A random-field ferromagnet on the square lattice, repeating every 16 sites

The infinite square lattice consists of the integer points (x, y), with metric R² = x² + y². Spins σ = ±1 have H = −Σ J σσ′ − Σ η σ, with bonds on the pairs at R² = 1. The couplings have periods (4,0) and (0,4). Counting x from 0 along each row, the rows y = 0 to 3 of a cell are abcd, efgh, ijkl, mnop. Two letters name a bond, which may cross into the next cell. Unless listed, J = 1 and η = 0.

Sample 1: η = −1 on d; η = 1 on b; η = −2 on h, l, m; η = 2 on e, k, o; η = 3 on g, n.
Sample 2: η = −1 on o; η = 1 on g; η = 2 on d; η = 3 on b; η = −4 on e.
Sample 3: η = −1 on a, j; η = 1 on g, o; η = −2 on f; η = 2 on c, n; η = −3 on e, k, p; η = 4 on h, i.
Sample 4: η = −1 on m; η = 1 on b, d, l; η = 2 on n; η = −3 on g, i; η = 3 on j; η = 4 on c, k, o, p.

Bound each sample's ground-state energy per cell, E₀, over all configurations of the infinite lattice.

Per cell, E = −S + 2W, where S is the sum of the strengths |J| and |η|, and W is that sum over the broken (positive) terms. A path of bonds between opposite fields, written [a…b], must break a bond or an end's field. If such paths are weighted so that those through each term add to at most its strength, their total weight is at most W. Those tried here repeat no letter and have at most 6 terms.

Sample 1 has S = 52. Its shortest candidates have 3 terms ([eh], [gh], [kl], [mn]), and the best weights give W ≥ 4. Breaking eh, gh, kl, mn in every cell would pay for these, but gives [bcd] no break. Allowing up to 4 terms (26 candidates) gives 7.
The certificate puts weight 1 on [eh], [gh], [kl], [mn], [bcd], [eil], [mpo]. So E₀ ≥ −52 + 2·7 = −38.
Setting σ = +1 on the whole cell breaks d, h, l, m (a single letter is a field), so W = 7 and E₀ = −38. The shortest paths proved 57% of W.

Sample 2 has S = 43. Its shortest candidates have 4 terms ([bae], [bco], [bfe], [bno], [dae], [dco], [dhe], [dpo], [efg], [ehg], [gco], [gko]), and the best weights give W ≥ 4. Breaking ae, ef, eh, o in every cell would pay for these, but gives [bfjie] no break. Allowing up to 6 terms (84 candidates) gives 5.
The certificate puts weight 1 on [bno], [dhe], [dae], [efg], [bfjie]. So E₀ ≥ −43 + 2·5 = −33.
Setting σ = +1 on the whole cell breaks e, o, so W = 5 and E₀ = −33. The shortest paths proved 80% of W. A ground state can break terms with spare strength only at zero density, and here these are ab, am, bc, cd, cg, co, dp, gh, gk, hl, il, im, jk, jn, kl, ko, lp, mn, mp, op, b.

Sample 3 has S = 59. Its shortest candidates have 3 terms ([eh], [ei], [fg], [gk], [ij], [jn], [ko], [op]), and the best weights give W ≥ 5. Breaking eh, ei, g, j, o in every cell would pay for these, but gives [ami] no break. Allowing up to 4 terms (46 candidates) gives 13.
The certificate puts weight 1 on [ei], [eh], [jn], [op], [adh], [cgk], [cbf], [efg], [fji], [hlk], [imp], [ilp], [kon]. So E₀ ≥ −59 + 2·13 = −33.
Setting σ = +1 on the whole cell breaks a, e, f, j, k, p, so W = 13 and E₀ = −33. The shortest paths proved 38% of W. Strength is spare on ab, ae, am, bn, cd, co, dp, gh, jk, mn, h.

Sample 4 has S = 63. Its shortest candidates have 3 terms ([cg], [gk], [ij], [il], [mn], [mp]), and the best weights give W ≥ 5. Breaking cg, gk, ij, il, m in every cell would pay for these, but gives [bfg] no break. Allowing up to 4 terms (32 candidates) gives 7.
The certificate puts weight 1 on [cg], [gk], [ij], [il], [mp], [bfg], [imn]. So E₀ ≥ −63 + 2·7 = −49.
Setting σ = +1 on the whole cell breaks g, i, m, so W = 7 and E₀ = −49. The shortest paths proved 71% of W.

All this took 0.1 s, with the cell's paths already listed.